Replacing the long-range repulsion in a C₁₀H₁₀ non-Kekulé diradical with one hexagon by a short-range lower bound

The molecule is C₁₀H₁₀, with the SMILES [CH2]c1cccc([CH2])c1C=C. Its 10 carbons, numbered in that order, have one π orbital each, and the 10 bonds are 1–2–…–7, 8–9–10, 2–8 and 6–8. The Hamiltonian is H = −t Σ hᵢⱼ + U Σ nᵢ↑nᵢ↓ + Σ Vᵢⱼ(nᵢ − 1)(nⱼ − 1), where hᵢⱼ = Σσ (c†ᵢσ cⱼσ + h.c.) hops along a bond. Here t = 2.4 eV and U = 11.26 eV. The geometry is idealized as flat, with bonds of 1.4 Å, regular rings, radial bonds from the rings and 120° angles in the chains; 2–8–9–10 is trans. The last sum has each pair of atoms once. At r Å apart, Vᵢⱼ is Ohno's form U/√(1 + (Ur/14.4)²) rounded to 0.01 eV, which at the shortest distances gives 7.59 eV at 1.40 Å, 5.25 eV at 2.425 Å and 4.68 eV at 2.80 Å.

E₀ is the lowest energy of this finite Pariser–Parr–Pople model with 10 π electrons. How much of the repulsion can a short-range model keep, while staying below it as an operator?

Bounds are rounded outwards (lower ones down, upper ones up), and the uniform repulsion W is rounded down. Errors come from the printed numbers.

Up to one-body terms the repulsion is ½Σᵢⱼ Vᵢⱼnᵢnⱼ, with Vᵢᵢ = U. Some of its rows are:
atom 1: 11.26, 7.59, 5.25, 3.67, 3.28, 3.67, 2.87, 5.25, 4.68, 3.28
atom 2: 7.59, 11.26, 7.59, 5.25, 4.68, 5.25, 3.67, 7.59, 5.25, 3.67
atom 3: 5.25, 7.59, 11.26, 7.59, 5.25, 4.68, 3.28, 5.25, 3.67, 2.87
atom 4: 3.67, 5.25, 7.59, 11.26, 7.59, 5.25, 3.67, 4.68, 3.28, 2.77
atom 5: 3.28, 4.68, 5.25, 7.59, 11.26, 7.59, 5.25, 5.25, 3.67, 3.28
atom 6: 3.67, 5.25, 4.68, 5.25, 7.59, 11.26, 7.59, 7.59, 5.25, 4.68
atom 7: 2.87, 3.67, 3.28, 3.67, 5.25, 7.59, 11.26, 5.25, 4.68, 5.25
atom 8: 5.25, 7.59, 5.25, 4.68, 5.25, 7.59, 5.25, 11.26, 7.59, 5.25

Put xᵢ = nᵢ − 1, so that Σxᵢ = 0; all eigenvalues below are on such neutral vectors. If V − W is positive semidefinite on them, dropping ½x·(V − W)x can only lower the energy. This is Onsager's argument, and it leaves the repulsion W and a one-body potential. The simpler model's ground state, tried in the full H, also gives an upper bound. A uniform on-site W can be as large as V's least eigenvalue, 1.658 eV, whose charge pattern is (0.13, −0.45, 0.27, −0.25, 0.28, −0.45, 0.11, 0.54, −0.25, 0.06). With W = 1.65 eV, the dropped term's mean in H's numerical ground state is spread over V's eigenvectors as follows.

eigenvalue v | ⟨x²⟩ along it | ½(v − 1.65)⟨x²⟩
1.658 | 0.7235 | 0.003
2.474 | 0.5849 | 0.241
2.519 | 0.5725 | 0.249
3.233 | 0.5381 | 0.426
4.986 | 0.3099 | 0.517
6.062 | 0.2991 | 0.660
7.468 | 0.1727 | 0.502
12.753 | 0.1162 | 0.645
14.571 | 0.0860 | 0.556

A small semidefinite program then chooses, for each of three ranges, a W that is positive semidefinite on neutral vectors and makes that mean nearly least, and V − W ⪰ 0 is checked exactly after rounding. The table has each entry where some W isn't 0.

atom or pair | V | W on-site | W up to one bond | W up to two bonds
1 | 11.26 | 5.65 | 5.77 | 6.78
2 | 11.26 | 0.34 | 4.35 | 5.40
3 | 11.26 | 3.21 | 3.95 | 6.44
4 | 11.26 | 1.01 | 5.75 | 5.59
5 | 11.26 | 2.87 | 4.74 | 7.01
6 | 11.26 | 0.96 | 3.80 | 5.62
7 | 11.26 | 3.90 | 4.71 | 5.69
8 | 11.26 | 1.88 | 4.70 | 5.95
9 | 11.26 | 1.26 | 4.70 | 4.68
10 | 11.26 | 4.30 | 5.04 | 5.36
1–2 | 7.59 | 0 | 1.76 | 2.74
2–3 | 7.59 | 0 | 1.30 | 2.42
2–8 | 7.59 | 0 | 1.64 | 2.31
3–4 | 7.59 | 0 | 1.67 | 2.50
4–5 | 7.59 | 0 | 2.32 | 2.85
5–6 | 7.59 | 0 | 1.12 | 2.83
6–7 | 7.59 | 0 | 1.40 | 2.49
6–8 | 7.59 | 0 | 1.54 | 2.43
8–9 | 7.59 | 0 | 1.44 | 2.29
9–10 | 7.59 | 0 | 1.98 | 1.83
1–3 | 5.25 | 0 | 0 | 1.47
1–8 | 5.25 | 0 | 0 | 0.81
2–6 | 5.25 | 0 | 0 | 0.31
2–9 | 5.25 | 0 | 0 | 0.42
3–5 | 5.25 | 0 | 0 | 0.84
3–8 | 5.25 | 0 | 0 | 0.63
4–6 | 5.25 | 0 | 0 | 0.20
5–7 | 5.25 | 0 | 0 | 1.54
5–8 | 5.25 | 0 | 0 | 0.78
6–9 | 5.25 | 0 | 0 | 0.61
7–8 | 5.25 | 0 | 0 | 0.70
8–10 | 5.25 | 0 | 0 | 0.57

Each interacting model's energy is certified by Barta's inequality in Lieb's cone of spin-reflection-positive states, in about 0.1 s. The best determinant found, with Sᶻ = 1, gives −19.596 eV, which is 1.054 eV above the last row's upper bound. Errors are measured from that bound, as shares of this correlation energy.

W | largest eigenvalue of V − W | dropped term's mean in H's state | Σ⟨nᵢ↑nᵢ↓⟩ in the simpler model | E₀ ≥ | E₀ ≤ | lower bound's error
none (Hartree) | 14.57 | 6.606 | degenerate | −28.756 | – | 769%
uniform on-site | 12.92 | 3.799 | 2.06 | −25.146 | −19.758 | 427%
on-site | 12.11 | 2.817 | 1.91 | −23.926 | −20.071 | 311%
up to one bond | 7.69 | 1.299 | 1.83 | −22.061 | −20.520 | 134%
up to two bonds | 6.14 | 0.652 | 1.76 | −21.347 | −20.600 | 66%
all of V | 0.00 | 0.000 | 1.70 | −20.651 | −20.650 | –

Cutting V off in the fluctuations x, while keeping the one-body potential, isn't safe. Taking U alone or U and the bonds' Vᵢⱼ as W leaves least eigenvalues of −9.60 and −11.09 eV in V − W, and gives energies of about −11.910 and −24.654 eV, the first of which is above E₀.